NH⁷⁺ at a bond length of 0.3: from a local energy fitted at a few configurations to a proof

An electron moves around two fixed nuclei on the z axis: A, of charge 7, at z = −0.15, and B, of charge 1, at z = 0.15. Its distances are a from A and b from B. E is the ground-state energy. In atomic units, without the constant Coulomb energy between A and B,
  H = −∇²/2 + V, with V = −7/a − 1/b.
A large variational calculation gives E ≈ −27.7455 (computed), and the continuum starts at 0. The task is to prove a lower bound without a basis set.

The configurations are |a − b| ≤ 0.3 ≤ a + b. Let c = (a² + b² − 0.09)/(2ab), the cosine of the angle between the directions to A and B. The lowest state is unique and has no nodes, so it is a function of a and b. With Δ = ∇²,
  |∇a|² = 1, |∇b|² = 1, ∇a·∇b = c, Δa = 2/a, Δb = 2/b.

The local energy of φ = exp(−S) is
  W = Hφ/φ = V + ΔS/2 − |∇S|²/2.
For any state ψ of this form, integration by parts gives ⟨ψ|H − W|ψ⟩ = ∫|∇ψ − ψ∇φ/φ|²/2 ≥ 0, so E ≥ inf W (Barta's inequality). Here S must be finite inside the region. It may have cusps, but no kink across a surface, which would add a delta function to W. It is easy to choose the coefficients that maximize the lowest W on a sample of configurations, but that proves nothing, since the optimum tends to push W down wherever it is not sampled. So minimize W numerically to find a counterexample, a simple configuration where W is lower, add it to the sample, and optimize again. The coefficients are rounded one at a time, optimizing the rest again. Rounding can lower W a little. The final bound is a round number just below inf W, and its gap to E comes from the printed numbers. Where W can diverge, the constraint is that its leading coefficient is not negative. Limits are for ε → 0⁺.

Take S = αa + βb + γ ln(0.5 − a + b) + δ ln(0.2 + a + b), for which
  ∂S/∂a = α − γ/(0.5 − a + b) + δ/(0.2 + a + b),
  ∂S/∂b = β + γ/(0.5 − a + b) + δ/(0.2 + a + b),
  ΔS = 2α/a + 2β/b − 2γ/(a(0.5 − a + b)) + 2γ/(b(0.5 − a + b)) − 2γ/(0.5 − a + b)² + 2γc/(0.5 − a + b)² + 2δ/(a(0.2 + a + b)) + 2δ/(b(0.2 + a + b)) − 2δ/(0.2 + a + b)² − 2δc/(0.2 + a + b)².
The last two terms of S were picked by scanning about 30 simple ones, with constants sized from the variational wave function. That scan already optimized S over all configurations, and proved E ≥ −27.79 with
  S = 7.532a − 0.106b + 0.337 ln(0.5 − a + b) − 0.055 ln(0.2 + a + b).
Here the coefficients are found again from a sample, and the known optimum's gap to E sets how finely to round, and when to stop.

Begin with a sample of typical configurations, drawn at random from the variational wave function and moved to the nearest points of a coarse grid:
  a = 0.21, b = 0.49 (on the side of A): W ≈ −35.374 + 4.7619α + 2.0408β − 3.5812γ + 5.159δ − (0.70711α + 0.66725β − 0.051098γ + 1.5271δ)² − (0.23404β + 0.30006γ + 0.26005δ)²
  a = 0.25, b = 0.15 (on the side of B): W = −α²/2 + αβ/15 + 8αγ/3 − 14αδ/9 − β²/2 − 8βγ/3 − 14βδ/9 − 20γ²/3 − 70δ²/27 + 4α + 20β/3 + 410δ/27 − 104/3
  a = 0.4, b = 0.5 (on the side of A): W ≈ −19.5 + 2.5α + 2β − 1.389γ + 2.603δ − (0.7071α + 0.5657β − 0.2357γ + 1.157δ)² − (0.4243β + 0.7071γ + 0.3857δ)²
  a = 0.1, b = 0.2 (between A and B, on the side of A): W ≈ −75 + 10α + 5β − 13.889γ + 30δ − (0.70711α − 0.70711β − 2.357γ)²
  a = 0.1, b = 0.4 (on the axis, on the side of A): W ≈ −72.5 + 10α + 2.5β − 9.375γ + 13.776δ − (0.70711α + 0.70711β + 2.0203δ)²

Round 1. The best coefficients for the sample are about δ = 0.42, γ = 1.28, β = −2.22 and α = 8.3657, and the lowest W in it is then −27.587. That is above the computed E, so W must be lower somewhere else.
A counterexample is a = 0.2, b = 0.3 (on the side of A), where
  W = −α²/2 − αβ/3 + 10αγ/9 − 40αδ/21 − β²/2 − 10βγ/9 − 40βδ/21 − 50γ²/27 − 400δ²/147 + 5α + 10β/3 − 125γ/27 + 450δ/49 − 115/3.
With these coefficients that is −30.62. Add it to the sample.

Round 2. The best coefficients for the sample are about δ = −0.0553, γ = 0.337, β = −0.1065 and α = 7.532, and the lowest W in it is then −27.776.
A counterexample is a = 0.01, b = 0.29 (between A and B, on the side of A), where
  W ≈ −703.448 + 100α + 3.44828β − 127.072γ + 206.897δ − (0.707107α − 0.707107β − 1.81309γ)².
With these coefficients that is −27.826. Add it to the sample.

Round 3. The best coefficients for the sample are about δ = −0.055, γ = 0.337, β = −0.107 and α = 7.532, and the lowest W in it is then −27.778.
A counterexample is a = 0.18, b = 0.12 (between A and B, on the side of B), where
  W ≈ −47.222 + 5.5556α + 8.3333β − 4.0174γ + 27.778δ − (0.70711α − 0.70711β − 3.2141γ)².
With these coefficients that is −27.800. Add it to the sample.

Round 4. The best coefficients for the sample are about δ = −0.055, γ = 0.34, β = −0.1102 and α = 7.536, and the lowest W in it is then −27.781.
A counterexample is a = 0.03, b = 0.27 (between A and B, on the side of A), where
  W ≈ −237.037 + 33.3333α + 3.7037β − 43.6923γ + 74.0741δ − (0.707107α − 0.707107β − 1.9111γ)².
With these coefficients that is −27.803. Add it to the sample.

Round 5. The best coefficients for the sample are about δ = −0.0543, γ = 0.338, β = −0.1086 and α = 7.5324, and the lowest W in it is then −27.781.
A counterexample is a = 0.15, b = 0.39 (on the side of A), where
  W ≈ −49.231 + 6.6667α + 2.5641β − 6.0497γ + 9.3274δ − (0.70711α + 0.51129β − 0.26461γ + 1.6465δ)² − (0.48845β + 0.66006γ + 0.66006δ)².
With these coefficients that is −27.789. Add it to the sample.

Round 6. The best coefficients for the sample are about δ = −0.0566, γ = 0.342, β = −0.1107 and α = 7.5432, and the lowest W in it is then −27.786.
A counterexample is a = 0.05, b = 0.25 (between A and B, on the side of A), where
  W ≈ −144 + 20α + 4β − 26.939γ + 48δ − (0.70711α − 0.70711β − 2.0203γ)².
With these coefficients that is −27.798. Add it to the sample.

Round 7. The best coefficients for the sample are about δ = −0.056, γ = 0.34, β = −0.1088 and α = 7.54, and the lowest W in it is then −27.787.
A counterexample is a = 0.35, b = 0.3 (on the side of B), where
  W ≈ −23.333 + 2.8571α + 3.3333β − 0.99941γ + 5.0914δ − (0.70711α + 0.41248β − 0.65473γ + 1.3172δ)² − (0.57434β + 1.2763γ + 0.67569δ)².
With these coefficients that is −27.793. Add it to the sample.

Round 8. The best coefficients for the sample are about δ = −0.0557, γ = 0.335, β = −0.1015 and α = 7.5304, and the lowest W in it is then −27.788.
No configuration is much lower now. With S = 7.5304a − 0.1015b + 0.335 ln(0.5 − a + b) − 0.0557 ln(0.2 + a + b), the inequality W ≥ −27.792, with its denominators cleared, was verified rigorously for all configurations by Bernstein subdivision. That proves E ≥ −27.792, which leaves a gap of 0.047 to the computed E. This bound is worse than the −27.79 that the scan had already proved. Without rounding, the lowest W in the sample could reach −27.787 (computed). So no coefficients can give more than about that, and the rest of the gap needs more terms.